Lehmann's bounds on three ¹A₁ levels of BHe₂⁷⁺ (isosceles triangle with apex angle 120°, R = 0.8 bohr)

Two electrons move in the continuum around fixed nuclei: He(1) and He(2) are each a distance R from B, at an angle of 120°, where R = 0.8. In atomic units Ĥ = h₁ + h₂ + 1/r₁₂, with h = −∇²/2 − 2/r_He(1) − 5/r_B − 2/r_He(2). Energies omit the nuclear repulsion, 2·10/0.8 + 4/1.3856 ≈ 27.887. The point group is C2v, with He(1) at (0, 0.69, −0.22), B at (0, 0, 0.18) and He(2) at (0, −0.69, −0.22). In the sector ¹A₁ (totally symmetric), the levels are E₀ ≤ E₁ ≤ …, with each multiplet counted once. Enclose the lowest few together.

Energy bounds are rounded outwards (lower ones and ρ down, upper ones up), and certified gaps are rounded up. Heights above E₀ and their percentages come from the printed bounds.

The states of h below −3.1 are counted by the eigenvalues above 1 of its Birman–Schwinger kernel. Expanding that in 1518 Sturmians, with a bound on the rest, shows that eigenvalue number 15 is at most 0.943, so there are only 14: 7×a₁ + 3×b₂ + 3×b₁ + a₂. Gaussian orbitals |i⟩ approximate those, and 5×a₁ + 3×b₂ + a₂ + 2×b₁ more allow for correlation. Bounds on their residuals prove h ≥ Σ eᵢ|i⟩⟨i| − 3.1(1 − P), where P projects on all 25. These are the main ones used below, with their radius about the centre of charge, their mean inverse distance from each kind of centre (which shows where they sit) and their e:

orbital | √⟨r²⟩ | ⟨1/r_He(1)⟩ | ⟨1/r_B⟩ | e
1a₁ | 0.382 | 1.28 | 4.97 | −17.547
2a₁ | 0.830 | 1.60 | 1.67 | −8.492
3a₁ | 1.0 | 0.95 | 1.49 | −6.492
4a₁ | 1.2 | 1.07 | 0.97 | −4.809
5a₁ | 1.5 | 0.80 | 0.91 | −4.070
6a₁ | 1.7 | 0.72 | 0.83 | −3.877
7a₁ | 2.1 | 0.57 | 0.76 | −3.329

Without repulsion a configuration has its bare energy, the sum of its e. A state with an electron outside P is only known to lie above −17.547 − 3.1 = −20.647, a ceiling on every bound from these orbitals. Bazley's projection restores part of the repulsion: by Cauchy–Schwarz, 1/r₁₂ is at least the operator that is (Q r₁₂ Q)⁻¹ on a set Q of configurations and 0 elsewhere, so that replacement lowers every level.

Alone in Q, a configuration is lifted by 1/⟨r₁₂⟩, which is less than its true ⟨1/r₁₂⟩, while the others stay at their bare energies. The lowest few are:

sector | configuration | bare | ⟨r₁₂⟩ | bare + 1/⟨r₁₂⟩ | ⟨1/r₁₂⟩
¹A₁ | (1a₁)² | −17.547 − 17.547 = −35.094 | 0.4405 | −32.82 | 3.10
¹A₁ | 1a₁ 2a₁ | −17.547 − 8.492 = −26.039 | 0.8589 | −24.87 | 1.62
¹A₁ | 1a₁ 3a₁ | −17.547 − 6.492 = −24.039 | 0.9378 | −22.97 | 1.47
¹A₁ | 1a₁ 4a₁ | −17.547 − 4.809 = −22.356 | 1.230 | −21.54 | 0.972
¹A₁ | 1a₁ 5a₁ | −17.547 − 4.070 = −21.617 | 1.475 | −20.94 | 0.904
¹A₁ | 1a₁ 6a₁ | −17.547 − 3.877 = −21.424 | 1.611 | −20.80 | 0.805
¹A₁ | 1a₁ 7a₁ | −17.547 − 3.329 = −20.876 | 1.912 | −20.35 | 0.743

That projection supplies a ρ ≤ Eₙ. Take the lowest n Ritz functions ψ of K correlated Gaussians, with upper bounds λ and residuals r = (Ĥ − λ)ψ. If their matrix of (Ĥ − x)(Ĥ − ρ) has k negative eigenvalues, then at least k levels lie between x and ρ, so Eₙ₋ₖ > x. That is Lehmann's bound. Even with half its kinetic energy, h is certified to stay above −32. So with T the electrons' kinetic energy and any s > 0, Ĥ + c ≥ (T + s)/2 for c = 64 + s/2. Dividing the product by Ĥ + c gives a weighted bound, in which (ρ + c)μ takes the place of ‖r‖² when x is near λ, for a certified μ ≥ 2⟨r|(T + s)⁻¹|r⟩. For comparison, "one by one" estimates the gap from applying that to single functions from the top down, each taking as its ρ the better of the result for the level above and Bazley's bound on it.

¹A₁ has 12·13/2 (a₁⊗a₁) + 6·7/2 (b₂⊗b₂) + 5·6/2 (b₁⊗b₁) + 2·3/2 (a₂⊗a₂) = 117 configurations. With Q made from the lowest orbitals:

orbitals | size of Q | E₀ ≥ | E₁ ≥ | E₂ ≥ | E₃ ≥
1 | 1 | −32.825 | −26.039 | −24.039 | −22.356
2 | 2 | −32.817 | −26.039 | −24.039 | −22.356
3 | 4 | −32.744 | −24.805 | −24.039 | −22.356
4 | 5 | −32.739 | −24.803 | −24.039 | −22.356
6 | 12 | −32.699 | −24.797 | −22.931 | −21.617
9 | 20 | −32.690 | −24.767 | −22.925 | −21.534
14 | 41 | −32.665 | −24.741 | −22.873 | −21.532
19 | 68 | −32.644 | −24.722 | −22.863 | −21.476
25 | 117 | −32.410 | −24.581 | −22.741 | −21.461

Take n = 3, ρ = −21.461, s = 20 and c = 74. In brackets is each Ritz value's gap to its weighted lower bound, with both rounded outwards:

K | λ₀ | λ₁ | λ₂ | seconds
12 | −31.996 (3.322) | −24.248 (8.885) | −22.421 (7.718) | 0.3
24 | −32.117 (0.268) | −24.424 (1.989) | −22.621 (3.547) | 0.7
48 | −32.137 (0.049) | −24.475 (0.374) | −22.666 (0.812) | 2.2
96 | −32.1405 (0.0061) | −24.483 (0.045) | −22.674 (0.122) | 8.0
192 | −32.14092 (0.00081) | −24.4849 (0.0067) | −22.675 (0.019) | 25
384 | −32.14097 (0.00011) | −24.48510 (0.00089) | −22.6753 (0.0031) | 120

At K = 384, the certified gaps compare with the estimates from the matrix's diagonal alone:

level | ‖r‖²/(ρ − λ) | unweighted gap | μ(ρ + c)/(ρ − λ) | weighted gap | one by one
E₀ | 4.12/10.67997 ≈ 0.39 | 0.40 | 2.07×10⁻⁵·52.539/10.67997 ≈ 0.00010 | 0.00011 | 0.00013
E₁ | 4.11/3.02410 ≈ 1.4 | 1.5 | 5.05×10⁻⁵·52.539/3.02410 ≈ 0.00088 | 0.00089 | 0.0014
E₂ | 3.80/1.2143 ≈ 3.1 | 3.0 | 6.98×10⁻⁵·52.539/1.2143 ≈ 0.0030 | 0.0031 | 0.0030

level | leading configurations (uncertified) | best enclosure | height above E₀
E₀ | (1a₁)² 98% | [−32.14108, −32.14097] | —
E₁ | 1a₁ 2a₁ 97% | [−24.48599, −24.48510] | [7.65498, 7.65598] (±0.0065%)
E₂ | 1a₁ 3a₁ 97% | [−22.6784, −22.6753] | [9.46257, 9.46578] (±0.017%)